16 particles with the Yukawa repulsion exp(−2r)/r in a periodic 2D cell

16 identical classical particles lie in a periodic cell of area 16, which is a rhombus with cos γ = 1/4. They and their images interact by v(r) = exp(−2r)/r. Enclose e₀, the least value of the energy per particle e.

Bounds, including those on the frustration, are rounded outwards (lower ones down, upper ones up). Gaps come from the printed bounds.

The edges are 4.065, 4.065, and the wave exp(2πik·x) with indices (n₁ n₂) has k² = q/30.984, where q = 2n₁² + 2n₂² − n₁n₂. Take Ewald's split v = s + w with s = ∫ exp(−τr²) exp(−1/τ) dτ/√(πτ) over τ > π, and let a hat denote the Fourier transform. Then e = b + ½ Σ s(r) + ½ Σ m ŵ(k). The first sum is over a particle's partners and images, averaged over particles, and the second over k ≠ 0, with m = |Σ exp(2πik·x)|²/256. The constant is b = [ŵ(0) − w(0)]/2 = 0.36505. Both sums are nonnegative, so e₀ ≥ 0.3650.

A Bravais lattice fits if its reciprocal basis has integer indices with determinant ±16. The best found are:
basis | q | first three r (partners) | ½ Σ s | ½ Σ m ŵ | e, at most
(4 0) (1 −4) | 32, 38 | 1.016 (2), 1.107 (4), 1.814 (4) | 0.015895 | 0.013861 | 0.39481
(2 4) (3 −2) | 32, 32 | 1.016 (4), 1.245 (2), 1.607 (2) | 0.01765 | 0.01529 | 0.39799
(1 4) (4 0) | 30, 32 | 0.984 (2), 1.016 (2), 1.415 (4) | 0.01942 | 0.01674 | 0.40121
(3 −1) (1 5) | 23, 47 | 0.862 (2), 1.232 (2), 1.245 (2) | 0.03041 | 0.02535 | 0.4209
None of 304 numerical descents beats the first.

Following Delsarte and Yudin, move a function g(x) = Σ g_k cos(2πk·x)/16 from the first sum to the second. Both stay nonnegative if g lies below s summed over images and g_k ≥ −ŵ(k), and the bound rises by [g₀ − g(0)]/2. Linear programs find g, and Taylor bounds on boxes prove the inequality. Gaps are relative to the 0.0298 between b and the upper bound. Unused waves have g_k = 0, so their ½ Σ m ŵ is dropped, which is listed for the best trial on the same scale. The relaxed (dual) optimum can give an unused wave an impossible m ≤ −0.002, and the first with k² < 5.5 is named.
q up to | waves | lower bound | gap | dropped | violated | seconds
8 | 16 | 0.3684 | 89% | 47% | m(2 −1) = −0.39 | 0.2
20 | 36 | 0.3788 | 54% | 47% | m(3 −1) = −0.22 | 0.2
32 | 58 | 0.38623 | 29% | 23% | m(5 1) = −0.022 | 0.3
68 | 114 | 0.39418 | 2.1% | under 0.1% | m(6 0) = −0.049 | 0.7
102 | 170 | 0.39453 | 0.94% | under 0.1% | m(7 −1) = −0.013 | 1.4
155 | 256 | 0.39458 | 0.77% | under 0.1% | m(7 −4) = −0.057 | 2.6
So 0.39458 ≤ e₀ ≤ 0.39481.

Some waves of the best certificate, with m averaged over those related by symmetry (uncertified; 0 means zero within the solvers' tolerance):
indices | number | q | k | ŵ | ŵ + g_k | m, relaxed | m, trial
(1 0) | 4 | 2 | 0.254 | 0.755 | 0.800 | 0 | 0
(1 1) | 2 | 3 | 0.311 | 0.594 | 0.629 | 0 | 0
(1 −1) | 2 | 5 | 0.402 | 0.388 | 0.412 | 0 | 0
(3 0) | 4 | 18 | 0.762 | 0.0465 | 0.0344 | 0 | 0
(2 −2) | 2 | 20 | 0.803 | 0.0351 | 0.0240 | 0 | 0
(3 2) | 4 | 20 | 0.803 | 0.0351 | 0.0227 | 0 | 0
(3 −1) | 4 | 23 | 0.862 | 0.0232 | 0.0122 | 0 | 0
(3 3) | 2 | 27 | 0.933 | 0.0136 | 0.00299 | 0 | 0
(4 1) | 4 | 30 | 0.984 | 0.00922 | 0 | 0.023 | 0
(3 −2) | 4 | 32 | 1.016 | 0.00713 | 0 | 0.052 | 0
(4 0) | 4 | 32 | 1.016 | 0.00713 | 0 | 0.39 | 0.50
(4 2) | 4 | 32 | 1.016 | 0.00713 | 0 | 0.041 | 0
(4 −1) | 4 | 38 | 1.107 | 0.00336 | 0 | 0.47 | 0.50
(4 3) | 4 | 38 | 1.107 | 0.00336 | 0 | 0.48 | 0.50
(3 −3) | 2 | 45 | 1.205 | 0.00143 | 0 | 0.046 | 0
(5 1) | 4 | 47 | 1.232 | 0.00112 | 0 | 0.057 | 0
(4 −2) | 4 | 48 | 1.245 | 0.000997 | 6.4×10⁻⁵ | 0 | 0
(4 4) | 2 | 48 | 1.245 | 0.000997 | 0.0010 | 0 | 0
(5 2) | 4 | 48 | 1.245 | 0.000997 | 0.00083 | 0 | 0
(5 0) | 4 | 50 | 1.270 | 0.000785 | 0.00049 | 0 | 0
Over all waves, and from unrounded values, the trial's ½ Σ (ŵ + g_k) m is under 1% of the gap, and its pairs' s − g is the rest.

The infinite triangular crystal has e = 0.39354. This cell provably frustrates it, by between 0.0010 and 0.0013 per particle.